Ground state of 27 particles with the Coulomb repulsion 1/r on an oblate spheroid

27 identical classical particles lie on the spheroid ρ² + (z/0.25)² = 1 (ρ is the distance from the z axis). Each of the 351 pairs adds v = 1/r, with r the straight-line distance. Enclose the lowest energy E₀ over all configurations.

Bounds are rounded outwards (lower ones down, upper ones up). Gaps come from the printed bounds.

The tangent in r² at r = 1.44 gives v ≥ 1.0416 − 0.16745r² (rounded outwards). All points lie in a ball of squared radius 1, so Σ_pairs r² ≤ 729, and E₀ ≥ 243. A regular 27-gon at ρ = 1 has the distances 0.232, 0.461, 0.684, 0.898, 1.099, 1.286, 1.455, 1.604, 1.732, 1.836, 1.916, 1.97, 1.997. Unrounded, they give v = 4.31, 2.17, 1.46, 1.11, 0.910, 0.778, 0.687, 0.623, 0.577, 0.545, 0.522, 0.508, 0.501, so E₀ ≤ 397.0.

The best of 600 numerical descents (point group C1), with its particles grouped by place on the meridian, and with distances and energies from the unrounded positions:
particles | ρ | z | azimuths φ (°) | nearest r | Σv within
4 | 0.52 | 0.214 | 42 132 222 312 | 0.53 to 0.54 | 7.3675
19 | 1 | −0.003 to 0.003 | 0 19 38 57 76 95 114 133 152 170 189 208 227 246 265 284 303 322 341 | 0.329 | 176.3733
4 | 0.52 | −0.214 | 87 177 267 357 | 0.53 | 7.3675
Pairs between rows add 78.9096 (1 with 2), 21.3188 (1 with 3), 78.9096 (2 with 3). The total, verified and rounded up, gives E₀ ≤ 370.247.

Let K(x, x′) = Σ_m K_m(s, s′) cos m(φ − φ′), s being the place on the meridian. If each K_m is a positive semidefinite form in a few functions of s, then Σ_ij K, with i = j included, is a sum of squares. Subtracting it and sharing the one-body terms among the pairs gives E₀ ≥ 351 min [v − 2K(x, x′) + W(x) + W(x′)] with W = −K(x, x)/26. With functions adapted to the trial configuration above, a semidefinite program picks K at sampled positions, and the minimum is then bounded rigorously on small cells that cover all positions. Its dual, the relaxed optimum, is a pair distribution that no configuration need have. The table gives its (uncertified) particle count and mean z in zones cut midway between the rows above. Gaps are relative to 27a|v′(a)| = 82.1, with a = 0.329 the median nearest distance.
functions for m = 0, 1, … | relaxed optimum | lower bound | gap | seconds
4 2 1 1 1 1 | 1.09 at 0.24, 24.85 at ≈0, 1.06 at −0.24 | 339.6 | 37% | 6.0
6 3 3 2 1 1 1 1 | 1.88 at 0.23, 23.22 at ≈0, 1.9 at −0.23 | 355.0 | 19% | 5.8
8 5 5 4 3 3 2 1 1 1 1 1 | 3.19 at 0.22, 20.62 at ≈0, 3.19 at −0.22 | 365.80 | 5.4% | 7.3
11 9 7 7 6 5 5 4 3 2 2 1 1 1 1 1 | 3.72 at 0.22, 19.56 at ≈0, 3.72 at −0.22 | 369.795 | 0.55% | 16
13 11 11 9 9 8 7 6 5 5 4 3 3 2 2 1 1 1 1 1 | 3.81 at 0.22, 19.38 at ≈0, 3.81 at −0.22 | 370.110 | 0.17% | 47

A harmonic costs nothing on a thin ring where its own sum vanishes. On the trial's largest row, the unrounded angles give Σ_ij cos m(φ − φ′) = 0, 0, 1×10⁻⁷, 0, 0, 0, 0, 0.0009, 0, 0, 0.002, 0, 0, 3×10⁻⁹ for m = 1 to 14. Of the best kernel's gap of 0.137 (with shares from unrounded values), 18% is the trial's Σ_ij K, led by m = 0 (17%). Passing from sampled positions to whole cells loses 68%, and the rest is pairs above the minimum.

The number n of particles with |z| < 0.25 cos(9π/32) ≈ 0.159 is 19 in the trial and 19.38 in the best kernel's relaxed optimum. Once n is fixed, pairs with two, one or no particles there can have separate minima. For n = 19 a new kernel gives 171 × 1.049333 + 152 × 1.056684 + 28 × 1.07562 ≥ 370.169. One more kernel is made for n = 0 to 18 together and one for n = 20 to 27 together (141 s in all), and each n takes the best bound from any kernel, the earlier ones included:
n | E, at least
0 to 16 | 372.664
17 | 371.738
18 | 370.813
19 | 370.169
20 | 370.202
21 | 370.570
22 to 27 | 370.941
Bounds above 370.247 rule out all but n = 19 and 20 for a ground state. In all, 370.169 ≤ E₀ ≤ 370.247, a gap of 0.095% against the tangent's 155%.